Proving the ground-state spin of a wheel with 6 spokes as a hopping varies

The seven sites have one orbital each, and the 12 bonds are 1–2–…–7, 1–6, 1–7, 2–7, 3–7, 4–7 and 5–7. The Hamiltonian is H = −t Σ hᵢⱼ + Σ εᵢnᵢ + U Σ nᵢ↑nᵢ↓, where hᵢⱼ = Σσ (c†ᵢσ cⱼσ + h.c.) hops along a bond. Here t = −1 and U = 8, so energies are in units of |t|. The site energy εᵢ is 1 on sites 1, 2, 3, 4, 5 and 6, and 0 elsewhere.

Let H(λ) be this Hamiltonian with the hopping on 1–2 multiplied by λ. E(S) is the finite model's lowest energy with four electrons and total spin S. Which spin is lowest at each point of 0.2 ≤ λ ≤ 2?

Lower bounds are rounded down, intervals where the spin is proved are rounded inwards, and those that contain a crossing outwards. Percentages come from the printed intervals.

Values on a grid prove nothing in between, but each E is a minimum of functions linear in λ, and so is concave. It therefore lies above the chord through any two lower bounds, between their points, and below the straight line ⟨H(λ)⟩ of any one trial state, whose slope is that state's hopping energy on the scaled bonds per unit λ. The lower bounds below come from verified Cholesky factorizations (the numbers of multiplets are 210 for S = 1 and 35 for S = 2; 0.3 s in all), and the lines from the lowest state at each point, rounded upwards.

λ | E(1) ≥ | line above E(1) | E(2) ≥ | line above E(2) | other spins ≥
0.2 | −2.1201 | −2.1309 + 0.0542λ | −2.0004 | −1.936 − 0.3213λ | −2.0157
0.585 | −2.1532 | −2.0187 − 0.2297λ | −2.1528 | −1.8804 − 0.4654λ | −1.9723
0.6 | −2.1567 | −2.012 − 0.241λ | −2.1598 | −1.8774 − 0.4704λ | −1.9739
1 | −2.3103 | −1.5671 − 0.743λ | −2.3723 | −1.7852 − 0.587λ | −2.1019
1.3 | −2.5563 | −1.4344 − 0.8629λ | −2.5591 | −1.7067 − 0.6556λ | −2.3667
1.4 | −2.6438 | −1.4017 − 0.8871λ | −2.6257 | −1.68 − 0.6753λ | −2.4600
2 | −3.2137 | −1.1961 − 1.0087λ | −3.0607 | −1.5242 − 0.7682λ | −3.0575

The lines above E(1) from λ = 1.4 and 2 meet at λ ≈ 1.6908, at a height of −2.9016. The nearest rival chord, under E(2), is at −2.8365 there and clears both ends too, so S = 1 on that whole interval. Between λ = 1.4 and 1.3, the chord under E(2) minus the line −1.4017 − 0.8871λ above E(1) goes from 0.01794 to −0.00417, which gives S = 1 from 1.4 down to 1.319. Between λ = 1.3 and 1.4, the chord under E(1) minus the line −1.7067 − 0.6556λ above E(2) goes from 0.00268 to −0.01926, which gives S = 2 from 1.3 up to 1.3122. The points were chosen one at a time, each near the middle of a long stretch that was still open. Using every interval's chords and the lines from its two ends, they decide this much:

point added | proved | share of the range left open
0.2 and 2 | S = 1 on (0.2, 0.36) and (1.64, 2) | 71%
1 | S = 1 on (0.2, 0.43) and (1.53, 2); S = 2 on (0.83, 1.19) | 41%
0.6 | S = 1 on (0.2, 0.57) and (1.53, 2); S = 2 on (0.6, 1.19) | 21%
1.4 | S = 1 on (0.2, 0.579) and (1.33, 2); S = 2 on (0.593, 1.284) | 3.3%
1.3 | S = 1 on (0.2, 0.579) and (1.315, 2); S = 2 on (0.593, 1.312) | 0.94%
0.585 | S = 1 on (0.2, 0.5861) and (1.3149, 2); S = 2 on (0.5874, 1.3122) | 0.22%

The triplet and the quintet cross somewhere in 0.5861 ≤ λ ≤ 0.5874. At λ = 0.585 their lines' slopes are −0.2297 and −0.4654, so raising λ favours the quintet. The quintet and the triplet cross somewhere in 1.3122 ≤ λ ≤ 1.3149. At λ = 1.3 their lines' slopes are −0.6556 and −0.8629, so raising λ favours the triplet.